Exactly solvable pieces for the mixed-spin (1, 1/2) Heisenberg model on a bond-depleted diamond lattice, J = (−1/4, 1, 2/3, 1/3)

Spins 1 (A and C sites) and 1/2 (B and D sites) sit on an infinite diamond lattice with 1/6 of its bonds removed. Its 3D cell has six sites (A1, A2, B, C1, C2, D), and C2(0,1,1) is C2 shifted by (0,1,1) cells. Each cell's ten bonds form four symmetry classes:
class 1, J₁ = −1/4: A1–B, A2–B (making three-site paths)
class 2, J₂ = 1: A1–C2(0,1,1), A2–C1(0,0,−1) (making dimers)
class 3, J₃ = 2/3: B–D, B–D(1,0,0) (making chains)
class 4, J₄ = 1/3: A1–C1, A1–C1(1,0,0), A2–C2, A2–C2(−1,0,0) (making chains)
H = Σ J Sᵢ·Sⱼ counts each bond once, with ħ = 1. Bound the ground-state energy per site, e.

Decimal bounds are rounded outwards (lower ones down, upper ones up). Gaps and percentages come from the printed numbers.

Let cₖ be the mean of ⟨S·S⟩ over class k. The classes have 1/3, 1/3, 1/3 and 2/3 bonds per site, so e = −(1/12)c₁ + (1/3)c₂ + (2/9)c₃ + (2/9)c₄. An operator inequality on a small piece, averaged over its symmetry copies, constrains c₁, c₂, c₃ and c₄ in any state. Minimizing e under such constraints gives a lower bound. A piece's sites are numbered as listed, and a sum of spins shares its letter with its quantum number.

Single bonds allow −1 ≤ c₁ ≤ 1/2 for spins 1/2 and 1, −2 ≤ c₂, c₄ ≤ 1 for spins 1 and 1 and −3/4 ≤ c₃ ≤ 1/4 for spins 1/2 and 1/2, so e ≥ −95/72, with the optimum c = (1/2, −2, −3/4, −2).

Stars.
(a) On the two-arm star {A1, C1, C2(0,1,1)}, K = S₂+S₃ and T = S₁+K give S₁·K = (1/2)T(T+1) − (1/2)K(K+1) − 1, with minimum −3 at (K, T) = (2, 1) (next −2 at (1, 0), then −1 at (1, 1) and (2, 2)). Its bonds 1–3 (class 2) and 1–2 (class 4) give c₂ + c₄ ≥ −3, which the last optimum's −4 violates.
(b) On the two-arm star {B, D, D(1,0,0)}, K = S₂+S₃ and T = S₁+K give S₁·K = (1/2)T(T+1) − (1/2)K(K+1) − 3/8, with minimum −1 at (K, T) = (1, 1/2) (next 0 at (0, 1/2), then 1/2 at (1, 3/2)). Its two bonds of class 3 give 2c₃ ≥ −1, which the last optimum's −3/2 violates.
By c₁ ≤ 1/2, c₂ ≥ −2, (a) and (b), e = (1/12)(−c₁) + (1/9)c₂ + (2/9)(c₂ + c₄) + (1/9)(2c₃) ≥ −1/24 − 2/9 − 2/3 − 1/9 = −25/24, now at c = (1/2, −2, −1/2, −1).

Trial states give upper bounds.
Put C1, C2 and D down and A1, A2 and B up in every cell. Then 0 of 2, 2 of 2, 2 of 2 and 4 of 4 bonds are antiparallel, so c = (1/2, −1, −1/4, −1) and e ≤ −47/72 < −0.6527.
On each antiparallel bond of class 2 or 3, with i up and j down, now apply exp(−2iθ SˣᵢSʸⱼ), and write s = sin θ, u = cos θ. These gates commute, and a partner of spin S shortens a site's mean spin by u^(2S). Summing 2S over a site's partners gives m = 2. With g = uᵐ⁻¹, a gated bond's ⟨S·S⟩ is multiplied by gᵢgⱼ + s(gᵢ + gⱼ), and any other's by u^(2S) for each partner that its ends don't share:
  c₁ = (1/2)u⁴
  c₂ = −u² − 2su
  c₃ = −(1/4)u² − (1/2)su
  c₄ = −u⁴
At s = 0.36, c ≈ (0.3788, −1.5421, −0.3855, −0.7576) and e ≤ −0.7996.
Or isolate the bonds {A1, C2(0,1,1)} and {A2, C1(0,0,−1)} and the bond {B, D}, repeated in every cell. Rotation-averaged ground states make all other bonds vanish. So e ≤ (−2 × 2 − 1/2)/6 = −3/4 = −0.75.

Each row keeps the pieces above it, except in the last column. Gaps run from the exact fractions above to the −0.7996 of the gated state, relative to its magnitude.
pieces added | inequalities kept for these pieces (the strongest for each left side) | e ≥ | gap | e ≥ from these and single bonds
single bonds | 8 | −1.3195 | 65% | −1.3195
stars | 13 | −1.0417 | 30% | −1.0417
Of the inequalities kept in all rows together, eleven aren't printed above, as no bound in the table needs them.

So −1.0417 ≤ e ≤ −0.7996. The gated state leaves slack 0.1212 in c₁ ≤ 1/2, 0.4579 in c₂ ≥ −2, 0.7003 in (a) and 0.2290 in (b). Multiplied by 1/12, 1/9, 2/9 and 1/9, that is 4%, 21%, 64% and 11% of the gap of 0.2421. With e ≤ −0.7996, the inequalities above force c₂ ≤ −0.607; c₃ ≥ −0.500; c₄ ≤ 0.090.

Varying J₄ alone also uses:
  2c₄ ≥ −3, from equal weights on the two-arm star {A1, C1, C1(1,0,0)}
  c₂ + 2c₄ ≥ −4, from equal weights on the three-arm star {A1, C1, C1(1,0,0), C2(0,1,1)}
The bound is then a broken line:
J₄ | optimal c | e ≥
0 to 1 | (1/2, −2, −1/2, −1) | −59/72 − (2/3)J₄
1 to 2 | (1/2, −1, −1/2, −3/2) | −35/72 − J₄